Bounds on the pair-binding energy of a heptagonal bipyramid in the attractive Hubbard model

The nine sites have one orbital each, and the 21 bonds are 1–2–…–8, 1–7, 1–8, 1–9, 2–8, 2–9, 3–8, 3–9, 4–8, 4–9, 5–8, 5–9, 6–8, 6–9 and 7–9. The Hamiltonian is H = −t Σ hᵢⱼ + U Σ nᵢ↑nᵢ↓, where hᵢⱼ = Σσ (c†ᵢσ cⱼσ + h.c.) hops along a bond. Here t = 1 and U = −2, so energies are in units of t.

E(N) is the lowest energy of this finite lattice model with N electrons and any spin. We bound Δ = E(8) + E(6) − 2E(7).

Bounds are rounded outwards (lower ones down, upper ones up). Differences and percentages come from the printed numbers.

The one-electron levels are −4.873, −1.247 (twice), 0, 0.445 (twice), 1.802 (twice) and 2.873, so seven free electrons leave an open shell, with one in the orbital at 0. Site by site, the frontier orbital is (0, 0, 0, 0, 0, 0, 0, 0.71, −0.71) at 0.

energy | N = 6 | N = 7 | N = 8 | second difference
free electrons | −14.734 | −14.734 | −14.734 | 0.000
least interaction energy | −6 | −6 | −8 | −2
best determinant found (upper bounds) | −16.855 | −17.232 | −18.613 | −1.004
Lanczos vector (upper bounds) | −17.221 | −17.616 | −19.024 | −1.013

The Lanczos vectors have spins 0, 1/2 and 0. To prove Δ < 0, a lower bound on E(7) must exceed the mean of its neighbours' upper bounds, −18.1225. For each N we minimize ⟨H⟩ over moments for which ⟨A†B⟩ is a positive semidefinite matrix and ⟨A†(Σnᵢ − N)⟩ = 0, averaging over the 28 permutations of the sites that preserve H, and verify the dual solution in interval arithmetic. For N = 7 every multiplet has a member with total Sᶻ = ½, so that is fixed too. Rung 0 draws A and B from 1, cᵢσ, nᵢ, nᵢ↑nᵢ↓, cᵢ↑cᵢ↓ and the spins Sᵢ, and each later rung adds a family, all together with adjoints, spin-rotated images and i ↔ j.

rung | added | most moments | seconds | E(6) ≥ | E(7) ≥ | E(8) ≥ | Δ ≥ | Δ ≤
0 | – | 59 | 0.2 | −20.734 | −20.734 | −22.734 | −8.236 | 5.223
1 | nᵢ↓cᵢ↑ on the 9 sites | 81 | 0.2 | −17.523 | −18.319 | −19.581 | −1.872 | 0.393
2 | c†ⱼ↓cᵢ↑cᵢ↓ on the 21 bonds | 216 | 0.6 | −17.509 | −18.246 | −19.567 | −1.844 | 0.247
3 | nᵢcⱼ↑ on the 21 bonds | 409 | 1.5 | −17.359 | −17.916 | −19.232 | −1.359 | −0.413
4 | c†c and cc on all 36 pairs (the D, Q and G conditions) | 626 | 4.8 | −17.270 | −17.702 | −19.097 | −1.135 | −0.841
5 | c†ₖ↓cᵢ↑cᵢ↓ on the 15 pairs i, k two bonds apart | 812 | 7.9 | −17.245 | −17.666 | −19.064 | −1.077 | −0.913
6 | nᵢcₖ↑ on the 15 pairs i, k two bonds apart | 908 | 12 | −17.241 | −17.659 | −19.054 | −1.063 | −0.927
7 | Sᶻᵢcⱼ↑ + S⁻ᵢcⱼ↓ on the 21 bonds | 1283 | 23 | −17.236 | −17.643 | −19.044 | −1.048 | −0.959

Rung 3 is the first to prove Δ < 0, so no chemical potential makes N = 7 the ground state. Moving one electron between two separate copies that hold 7 each lowers their total energy by 0.959 to 1.048. The last brackets on the three energies are 0.015, 0.027 and 0.020 wide, which makes that on Δ 0.089 wide, or 8.8% of the trial states' |Δ|.

Rung 7 gives these bounds when it is told less about the sector. With only the mean number fixed, it admits an equal mixture of 6 and 8 electrons, so no list of operators could prove Δ < 0.

rung 7 with | E(6) ≥ | E(7) ≥ | E(8) ≥ | Δ ≥ | Δ ≤
no condition on Sᶻ | −17.236 | −18.004 | −19.044 | −1.048 | −0.237
only ⟨Σnᵢ⟩ = N | −17.236 | −18.144 | −19.044 | −1.048 | 0.043

These are some of the last rung's uncertified moments, with the symmetry-averaged trial states' in brackets.

moment | N = 6 | N = 7 | N = 8
⟨n₁⟩ | 0.758 (0.758) | 0.791 (0.749) | 0.747 (0.744)
⟨n₈⟩ | 0.348 (0.348) | 0.731 (0.879) | 1.387 (1.397)
Σ⟨nᵢ↑nᵢ↓⟩ | 1.463 (1.443) | 1.756 (1.653) | 2.403 (2.373)

Around other electron numbers, rung 7 gives:

N | E(N) ≥ | E(N) ≤ | Δ ≥ | trial Δ | Δ ≤
3 | −11.511 | −11.510 | – | – | –
4 | −13.684 | −13.680 | 0.708 | 0.730 | 0.738
5 | −15.141 | −15.120 | −0.680 | −0.661 | −0.619
6 | −17.236 | −17.221 | 1.658 | 1.706 | 1.736
7 | −17.643 | −17.616 | −1.048 | −1.013 | −0.959
8 | −19.044 | −19.024 | 1.008 | 1.085 | 1.125
9 | −19.397 | −19.347 | −0.720 | −0.656 | −0.556
10 | −20.370 | −20.326 | 0.689 | 0.790 | 0.878
11 | −20.566 | −20.515 | – | – | –